Raising a lower bound with batches of operators: one C–C σ bond and one C–O π bond of pyruvic acid with its C2–C4 bond stretched to 2.00 Å

Pyruvic acid (C₃H₄O₃, SMILES CC(=O)C(=O)O, with its heavy atoms numbered from the left), with its C2–C4 bond stretched from 1.54 to 2.00 Å. Bond lengths in Å: C2–O3 1.20. We keep 4 electrons in 4 atom-centred combinations of RHF/6-31G orbitals, and freeze the other 42. They are 1 = p(C2), 2 = p(O3), 3 = sp(C2→C4), 4 = sp(C4→C2).

Let a_p and b_p remove an up and a down electron from orbital p, and E_pq = a_p†a_q + b_p†b_q. Then H = Σ h_pq E_pq + ½ Σ (pq|rs) (E_pq E_rs − δ_qr E_ps) is defined by these rounded integrals, with h_pq = h_qp and (pq|rs) = (qp|rs) = (rs|pq). Any others are set to zero. That can drop small repulsion integrals. With that and the rounding, this H is only a model of the active space. Energies are in millihartree.
h11 = −1558, h22 = −1613, h33 = −1680, h44 = −1503, h12 = −164, h13 = −1, h14 = −1, h23 = −1, h24 = −1, h34 = −242
(11|11) = 640, (11|22) = 369, (11|33) = 568, (11|44) = 308, (22|22) = 818, (22|33) = 360, (22|44) = 228, (33|33) = 669, (33|44) = 386, (44|44) = 711
(12|12) = 5, (13|13) = 51, (14|14) = 2, (23|23) = 3, (34|34) = 11
(11|12) = −7, (11|34) = −6, (22|12) = −15, (22|34) = −24, (33|12) = −11, (33|34) = 4, (44|12) = −4, (44|34) = 16
(13|14) = 2, (13|23) = −4, (23|24) = −2

E₀ is the lowest energy of this finite-basis H for 4 electrons with total spin 0. ⟨H⟩ is linear in the moments γ_pq = ⟨E_pq⟩ and Γ(pq|rs) = ⟨E_pq E_rs⟩ − δ_qr γ_ps, the spin-free one- and two-electron reduced density matrices (RDMs). As H is real, we can take the state to be real, with γ_pq = γ_qp and Γ(pq|rs) = Γ(rs|pq) = Γ(qp|sr). Minimizing ⟨H⟩ over all values of the moments that meet a chosen set of necessary conditions is a semidefinite program, and gives a lower bound (the variational 2-RDM method, or bootstrap).

Our operators are the excitations E_pq, the triplet excitations M_pq = √6 b_p†a_q, the singlet pairs S_pq = b_q a_p + b_p a_q, the triplet pairs T_pq = √6 a_q a_p, the hole pairs S† and T†, and c_p = √2 a_p and c†. The square roots only clear fractions. Averaging a state over all directions of its spin leaves γ and Γ unchanged, so we always do so, for trial states too. Then γ and Γ determine the averages of our operators' products.

The N-representability conditions that we impose are:
- Sum rules, two for the number of electrons and one for the total spin: Σ γ_pp = 4, Σ_r Γ(pq|rr) = 3γ_pq and Σ_r Γ(pr|rq) = 0.
- Box bounds: 0 ≤ γ_pp ≤ 2, 0 ≤ Γ(pp|qq) ≤ 4, and any other γ is within ±1 and Γ within ±2.
- ⟨A†A⟩ ≥ 0 for each single operator A above.
- The square O†O has ⟨O†O⟩ ≥ 0 for every real combination O of the operators in a chosen basis, so that their moment matrix ⟨A†B⟩ is positive semidefinite. It has a block for each type of operator, and the constant 1 counts as type E. Complete blocks give the P (S, T), Q (S†, T†) and G (E, M) conditions.

This H is small enough to diagonalize, so we do that first. To make a trial state, we take the main kets of the exact lowest state, and optimize and round their amplitudes. This trial state, which we don't normalize, gives an upper bound. In its kets, pq creates the singlet pair a_p†b_q† + a_q†b_p†, and pp creates a_p†b_p†.
ψ = 20|12 34⟩ + 20|22 34⟩ + 18|12 44⟩ + 17|22 44⟩ + 14|22 33⟩ + 12|12 33⟩ + 8|11 34⟩ + 8|11 44⟩ + 5|11 33⟩ + |13 24⟩
Its energy is U ≈ −4823.152, and its correlation energy, counted from the determinant of its most occupied natural orbitals, is 53. The orbitals hold 0.73, 1.27, 0.88 and 1.12 electrons. By the gap we mean U minus the lower bound, and by a gain or loss a rise or fall of the lower bound. We also solve with complete blocks beforehand, and use that bound and E₀ to judge our progress and decide when to stop.

We start from 16 operators, and add 6 by a quick search that, after each solve, takes the candidate with the highest estimated gain per operator. That gives this basis:
Complete blocks: S, T†
Block M: M32, M42
Block S†: S11†, S22†, S34†, S44†
The bound is then −4865.1.

For a large molecule, one solve for each operator is too slow, so here we add batches of up to 4. A candidate is an operator or small group that would give its block a negative eigenvalue at the minimizer, and its square is that of the lowest eigenvector. In each round we shortlist up to 80 candidates, by cheap estimates that use ψ. Choices are made before rounding, and ties or very near ties are broken arbitrarily. Gains, losses and computed bounds follow from the rounded gaps, so a very small gain or loss shows as zero. Moments, matrix entries, weights and other diagnostics are each rounded from unrounded values, so they can disagree in the last digits, or show as zero when small. Numbers are computed in floating point unless they are called proved. Proved bounds are rounded outwards, and the windows between them come from the printed numbers, as do percentages. By the minimizer we mean the optimal moments, taken near their analytic centre if they aren't unique.

If a square averages to −v at the minimizer, forcing it up to zero should raise the bound by about kv²/2, where k is its stiffness. A new operator often gains more than that, since it allows other squares too. One extra solve gives the stiffness of every square: 1/k = gᵀ(∇²Φ)⁻¹g, where g is the gradient of that average with respect to the independent moments, and Φ = −μ Σ log det is the interior-point solver's barrier, summed over the blocks and scalar inequalities, at the central path's point with μ = gap/200.

Candidates can overlap, if they push the minimizer the same way. With C_ij = g_iᵀ(∇²Φ)⁻¹g_j, the overlap of two is C_ij/√(C_ii C_jj), and a batch's joint estimate is the maximum of w·v − wᵀCw/2 over weights w ≥ 0. We fill batches in several ways: by violation per operator, by estimate per operator, by whatever adds most to the joint estimate per operator, and by estimate within each of the two most promising blocks, if that gives a full batch that is new. To offset the factors √6, we divide the violations in blocks M, T and T† by 3 before comparing them. We then solve again for each batch and keep the best. The gains of single candidates and pairs are shown only for comparison, and the pairs are mostly those with the lowest and highest overlaps.

The dual solution is a certificate: it writes ⟨H⟩ as the bound plus nonnegative terms, such as weighted squares. A term's slack is its value in ψ, so the slacks add up to the gap and show where the bound, or ψ, falls short. In a tight certificate, an operator's square can therefore have a large weight only if the operator nearly annihilates ψ. A certificate's split into squares isn't unique, so squares that we quote in different places can come from different splits.

Round 1. The gap is 41.9.
Slack in each block or other part of the certificate, leaving out any that rounds to zero: M 4.3, S 20.8, S† 2.0, T† 14.8.
Terms with most slack, taking at most one from each block: the square of T24† + 0.48 T23† + 0.38 T13† + 0.34 T14† with weight 33 has 10; the square of S14 − 0.99 S24 + 0.99 S13 − 0.59 S23 + … with weight 39 has 8; the square of M32 + 0.87 M42 with weight 22 has 4.4.
The candidates in any of the batches:
add | lowest eigenvector of the enlarged matrix | eigenvalue −v | eigenvector's square in ψ | k | kv²/2 | gain
E22, E33 | 0.8 E33 − 0.6 E22 | −0.066 | 0.33 | 430 | 0.9 | 1.0
E22, E33, E43, E44 | 0.6 E33 − 0.6 E22 + 0.5 E43 − 0.3 E44 | −0.31 | 0.13 | 450 | 22 | 19.8
S12† | 0.6 S12† + 0.5 S11† + 0.4 S22† + 0.3 S44† + … | −0.14 | 0.018 | 90 | 0.9 | 4.5
S14† | 0.9 S44† + 0.5 S34† − 0.2 S22† + 0.004 S14† + … | −0.000010 | 0.017 | 14000 | <0.1 | 0.0
S23† | 0.8 S44† + 0.4 S34† − 0.3 S22† + 0.006 S23† + … | −0.000017 | 0.015 | 6100 | <0.1 | 0.0
S33† | 0.7 S33† + 0.6 S34† + 0.3 S22† + 0.2 S44† + … | −0.13 | 0.033 | 300 | 2.5 | 3.5
Some pairs of them:
one | other | overlap | gain from both
S12† | S14† | −0.04 | 4.5
S12† | S33† | 0.39 | 4.7
S14† | S23† | 0.96 | 0.0
The batches:
filled by | candidates | sum of estimates | joint estimate | gain
most violated | S12†; S33†; E22, E33 | 4.3 | 2.9 | 4.8
highest estimates | E22, E33, E43, E44 | 22 | 22 | 19.8
best joint estimate | E22, E33, E43, E44 | 22 | 22 | 19.8
block S† only | S33†; S12†; S23†; S14† | 3.4 | 2.7 | 4.7
We keep E22, E33, E43 and E44. The new certificate has E22 in the square of E43 − 0.87 E44 + 0.56 E33 − 0.4 E22, with weight 65.

Round 2. The gap is 22.11.
The off-diagonal moments that lower the minimizer's energy most, relative to ψ, are Γ(13|13) = −0.027 (0.000 in ψ; coefficient 51 in ⟨H⟩, counting every term with this moment) and Γ(12|33) = 0.82 (0.78 in ψ; coefficient −22 in ⟨H⟩).
The candidates in any of the batches:
add | eigenvector | −v | in ψ | k | kv²/2 | gain
1 | 0.7 E44 − 0.6 E43 + 0.3 E22 − 0.4 + … | −0.0023 | 0.036 | 4900 | 0.01 | 0.02
E12 | 0.6 E43 + 0.5 E33 − 0.4 E22 − 0.2 E12 + … | −0.015 | 0.039 | 670 | 0.08 | 0.27
E21 | 0.7 E44 − 0.6 E43 + 0.3 E21 − 0.2 E22 + … | −0.010 | 0.032 | 370 | 0.02 | 0.07
E34 | 0.7 E33 + 0.5 E43 − 0.4 E44 − 0.3 E34 + … | −0.036 | 0.013 | 13000 | 8.4 | 5.13
S12† | 0.6 S12† + 0.5 S11† + 0.4 S44† + 0.4 S22† + … | −0.081 | 0.014 | 67 | 0.22 | 0.23
S12†, S33† | 0.5 S12† + 0.5 S33† + 0.4 S22† + 0.4 S11† + … | −0.17 | 0.014 | 24 | 0.35 | 2.84
S23†, S24† | 0.6 S24† − 0.5 S44† + 0.5 S23† + 0.3 S22† + … | −0.18 | 0.008 | 0.23 | <0.01 | 0.02
S33† | 0.7 S22† + 0.5 S33† − 0.3 S44† + 0.3 S34† + … | −0.053 | 0.0080 | 130 | 0.18 | 0.24
Some pairs of them:
one | other | overlap | gain from both
1 | E12 | −0.85 | 1.10
E12 | E21 | 0.45 | 0.27
E12 | S12† | 0.44 | 0.37
S12† | S23†, S24† | −0.01 | 2.69
The batches:
filled by | candidates | sum of estimates | joint estimate | gain
most violated | S23†, S24†; S12†, S33† | 0.35 | 0.34 | 3.65
highest estimates | E34; S12†; S33†; E12 | 8.88 | 12 | 8.14
best joint estimate | E34; S33†; E12; S12† | 8.88 | 12 | 8.14
block E only | E34; E12; E21; 1 | 8.51 | 10 | 10.57
We keep the constant, E12, E21 and E34.

Round 3. The gap is 11.54.
Terms with most slack: the square of S13 + 0.8 S14 − 0.74 S24 − 0.55 S23 with weight 29 has 4.5; the square of E22 − 0.38 E21 + 0.24 E12 − 1.23 + … with weight 353 has 1.9.
The candidates in any of the batches:
add | eigenvector | −v | in ψ | k | kv²/2 | gain
M13, M23 | 0.6 M23 − 0.5 M32 − 0.5 M42 + 0.4 M13 | −0.30 | 0.081 | 13 | 0.59 | 0.46
M31 | 0.8 M42 + 0.4 M32 + 0.4 M31 | −0.0052 | 0.093 | 550 | 0.01 | 0.00
S12†, S33† | 0.5 S33† + 0.5 S22† + 0.5 S12† + 0.4 S34† + … | −0.33 | 0.007 | 30 | 1.6 | 5.41
S13† | 0.8 S44† + 0.5 S34† − 0.1 S22† − 0.05 S13† + … | −0.0015 | 0.0047 | 100 | <0.01 | 0.00
S24† | 0.8 S44† + 0.5 S34† − 0.3 S22† − 0.2 S24† + … | −0.012 | 0.015 | 1.6 | <0.01 | 0.00
Some pairs of them:
one | other | overlap | gain from both
M13, M23 | S12†, S33† | 0.99 | 5.41
M31 | S12†, S33† | −0.09 | 5.41
S13† | S24† | 0.99 | 0.00
The batches:
filled by | candidates | sum of estimates | joint estimate | gain
most violated | S12†, S33†; M13, M23 | 2.19 | 1.7 | 5.41
highest estimates | S12†, S33†; M13, M23 | 2.19 | 1.7 | 5.41
best joint estimate | S12†, S33†; M31; S13† | 1.61 | 1.7 | 5.41
block S† only | S12†, S33†; S24†; S13† | 1.6 | 1.7 | 5.41
We keep M13, M23, S12† and S33†.

Round 4. The gap is 6.13.
Slack by part: E 0.5, S 4.6, S† 0.5, T† 0.5.
Off the diagonal, the energy is lowered most by Γ(13|31) = −0.44 (−0.34 in ψ; coefficient 51 in ⟨H⟩), Γ(13|13) = −0.026 (0.000 in ψ; coefficient 51 in ⟨H⟩), Γ(22|34) = 1.223 (1.217 in ψ; coefficient −48 in ⟨H⟩) and Γ(34|44) = 0.551 (0.558 in ψ; coefficient 32 in ⟨H⟩).
The candidates in any of the batches:
add | eigenvector | −v | in ψ | k | kv²/2 | gain
E13, E24, E31, E42 | 0.6 E31 − 0.5 E24 + 0.5 E42 − 0.4 E13 + … | −0.018 | 0.029 | 280 | 0.05 | 0.06
E42 | 0.5 E22 − 0.3 E21 − 0.004 E42 − 0.6 + … | −0.0000063 | 0.00045 | 320000 | <0.01 | 0.00
M21, M22, M33, M43 | 0.7 M21 + 0.6 M43 + 0.3 M33 − 0.2 M22 + … | −0.12 | 0.015 | 37 | 0.27 | 2.36
M21, M33, M43 | 0.8 M43 + 0.5 M33 + 0.4 M21 + … | −0.081 | 0.040 | 88 | 0.29 | 2.03
S14† | 0.8 S22† + 0.5 S12† + 0.2 S11† + 0.008 S14† + … | −0.000041 | 0.00066 | 570 | <0.01 | 0.00
Some pairs of them:
one | other | overlap | gain from both
E42 | M21, M22, M33, M43 | 0.79 | 2.36
E42 | M21, M33, M43 | 0.71 | 2.03
M21, M22, M33, M43 | S14† | −0.85 | 2.36
The batches:
filled by | candidates | sum of estimates | joint estimate | gain
most violated | M21, M22, M33, M43 | 0.27 | 0.25 | 2.36
highest estimates | M21, M33, M43; E42 | 0.29 | 0.29 | 2.03
best joint estimate | M21, M33, M43; S14† | 0.29 | 1.0 | 2.03
block E only | E13, E24, E31, E42 | 0.05 | 0.05 | 0.06
We keep M21, M22, M33 and M43. To see why M21 and M22 go together, note that M21|11 34⟩ = M22|12 34⟩. These kets have amplitudes 8 and 20 in ψ, so they cancel in M21 − 0.4 M22. Its square averages to 0.0030 in ψ, against 0.33 for M21 alone. The new certificate has M22 in the square of M21 − 0.43 M22 − 0.21 M43 − 0.2 M33, with weight 45, and its cross terms with M22 supply −117 of the coefficient −328 of γ12 in ⟨H⟩.

Round 5. The gap is 3.77.
Off the diagonal, the energy is lowered most by Γ(13|31) = −0.40 (−0.34 in ψ; coefficient 51 in ⟨H⟩), Γ(13|13) = −0.024 (0.000 in ψ; coefficient 51 in ⟨H⟩) and Γ(34|44) = 0.554 (0.558 in ψ; coefficient 32 in ⟨H⟩).
The candidates in any of the batches:
add | eigenvector | −v | in ψ | k | kv²/2 | gain
E13, E24 | 0.8 E24 + 0.6 E13 + … | −0.027 | 0.028 | 5100 | 1.9 | 0.42
E31, E42 | 0.8 E31 + 0.6 E42 + … | −0.027 | 0.028 | 5400 | 2.0 | 0.42
M11 | 0.6 M21 + 0.6 M11 + 0.4 M22 + 0.3 M43 + … | −0.0031 | 0.0029 | 7500 | 0.04 | 0.04
M12 | 0.6 M22 + 0.6 M12 + 0.5 M43 + 0.3 M33 + … | −0.0074 | 0.0038 | 930 | 0.03 | 0.16
M34 | 0.6 M21 − 0.6 M34 + 0.4 M33 − 0.2 M22 + … | −0.021 | 0.0080 | 740 | 0.16 | 0.21
M44 | 0.6 M44 − 0.6 M43 − 0.4 M21 + 0.3 M33 + … | −0.0035 | 0.0043 | 6700 | 0.04 | 0.04
Some pairs of them:
one | other | overlap | gain from both
E13, E24 | E31, E42 | 0.96 | 0.76
M11 | M12 | −0.16 | 0.24
M11 | M44 | 0.94 | 0.04
M12 | M34 | 0.08 | 0.27
The batches:
filled by | candidates | sum of estimates | joint estimate | gain
most violated | E31, E42; E13, E24 | 3.9 | 2.0 | 0.76
highest estimates | E31, E42; E13, E24 | 3.9 | 2.0 | 0.76
best joint estimate | E31, E42; M11; M12 | 2.07 | 2.0 | 0.72
block M only | M34; M44; M11; M12 | 0.27 | 0.18 | 0.27
We keep E13, E24, E31 and E42. Note that E24|12 44⟩ = −E13|22 34⟩. These kets have amplitudes 18 and 20 in ψ, so they cancel in E24 + 0.9 E13. Its square averages to 0.053 in ψ, against 0.39 for E24 alone. The new certificate has E13 in the square of E31 − 0.95 E24 + 0.84 E42 − 0.8 E13 + 0.06 + …, with weight 7.8, and its cross terms with E13 supply −0.80 of the coefficient −2 of γ13 in ⟨H⟩.

Round 6. The gap is 3.01.
Terms with most slack: the square of E31 − 0.95 E24 + 0.84 E42 − 0.8 E13 + … with weight 7.8 has 0.7; the square of S24 − 0.63 S13 − 0.54 S23 − 0.09 S14 + … with weight 8.8 has 0.5; the square of M43 + 0.64 M33 + 0.06 M21 + 0.05 M22 with weight 50 has 0.39.
The candidates in any of the batches:
add | eigenvector | −v | in ψ | k | kv²/2 | gain
E14, E23 | 0.6 E23 − 0.6 E24 + 0.4 E13 − 0.3 E14 + … | −0.013 | 0.0044 | 4700 | 0.40 | 0.31
E32 | 0.6 E42 + 0.5 E31 − 0.5 E24 + 0.1 E32 + … | −0.0014 | 0.026 | 20000 | 0.02 | 0.03
E32, E41 | 0.6 E31 + 0.6 E41 − 0.3 E42 − 0.3 E32 + … | −0.014 | 0.0056 | 3800 | 0.37 | 0.34
E41 | 0.8 E31 + 0.4 E41 − 0.3 E24 + 0.3 E42 + … | −0.0058 | 0.019 | 4100 | 0.07 | 0.10
M11 | 0.7 M11 + 0.6 M22 − 0.4 M43 − 0.2 M33 + … | −0.0067 | 0.0048 | 2300 | 0.05 | 0.12
M12 | 0.6 M43 + 0.5 M22 + 0.5 M12 + 0.4 M33 + … | −0.029 | 0.0018 | 460 | 0.19 | 0.36
M34 | 0.6 M34 − 0.6 M33 + 0.5 M21 − 0.3 M22 + … | −0.022 | 0.0011 | 1400 | 0.34 | 0.37
M44 | 0.7 M33 + 0.7 M44 + 0.1 M21 + 0.1 M43 + … | −0.0054 | 0.0033 | 4000 | 0.06 | 0.12
Some pairs of them:
one | other | overlap | gain from both
E14, E23 | E32, E41 | 0.81 | 0.47
E32 | M11 | −0.10 | 0.16
E32 | M12 | −0.59 | 0.49
M11 | M44 | 0.97 | 0.12
The batches:
filled by | candidates | sum of estimates | joint estimate | gain
most violated | M12; M34; E32, E41 | 0.90 | 1.0 | 0.88
highest estimates | M34; M12; E32, E41 | 0.90 | 1.0 | 0.88
best joint estimate | M34; M12; E32; E41 | 0.62 | 1.2 | 0.88
block M only | M34; M12; M44; M11 | 0.64 | 1.0 | 0.74
block E only | E32, E41; E14, E23 | 0.77 | 0.43 | 0.47
We keep E32, E41, M12 and M34. The operator E32 + 1.1 E42 puts an electron into the bonding combination of sp(C2→C4) and sp(C4→C2), φ3 + 1.1φ4 (where φ_p is orbital p), which already holds 1.96 electrons. So its square averages to only 0.056 in ψ, against 0.73 for E32 alone. The new certificate has E32 in the square of E42 − 0.51 E24 − 0.47 E13 + 0.42 E32 − 0.05 E33 + 0.03 + …, with weight 27, and its cross terms with E32 supply −0.42 of the coefficient −2 of γ23 in ⟨H⟩.

With 24 operators added, the bound is −4825.283 and the gap is 2.131. We stop here, because little is left to gain in this way.

Gains from completing one block: E → 0.057; M → 0.018; S† → 0.000; T → 0.000.
Completing every block, which gives all of P, Q and G, would leave a gap of 2.059. Adding the T1 and T2 conditions as well, ⟨O†O + OO†⟩ ≥ 0 for every cubic O, would leave 0.343.

The sum-of-squares certificate for the conditions that we chose, rounded to rational numbers and verified in exact arithmetic, proves E₀ ≥ −4825.284. These are some of its main squares:
weight | operator | slack
294 | E44 − 0.46 E43 + 0.32 E34 − 0.91 + … | 0.08
243 | E22 − 0.48 E21 − 0.4 E33 − 0.61 + … | 0.14
68 | M21 − 0.6 M22 − 0.2 M12 + 0.09 M43 + … | 0.19
34 | M43 + 0.88 M33 + 0.27 M22 − 0.26 M34 + … | 0.11
34 | S34† + 0.68 S44† + 0.63 S33† + 0.15 S11† + … | 0.20
5.7 | M34 − 0.86 M33 + 0.76 M12 + 0.72 M22 + … | 0.05
The operator E44 − 1.1 E43 takes an electron from the antibonding combination of sp(C4→C2) and sp(C2→C4), φ4 − 1.1φ3, which holds only 0.04 electrons. So its square averages to only 0.10 in ψ, against 1.6 for E44 alone.

With the trial state, we have proved −4825.284 ≤ E₀ ≤ −4823.152, a window of 2.132, or 4.0% of ψ's correlation energy. Our earlier diagonalization gave E₀ ≈ −4823.484, so the lower bound is off by 1.800 and the upper by 0.332.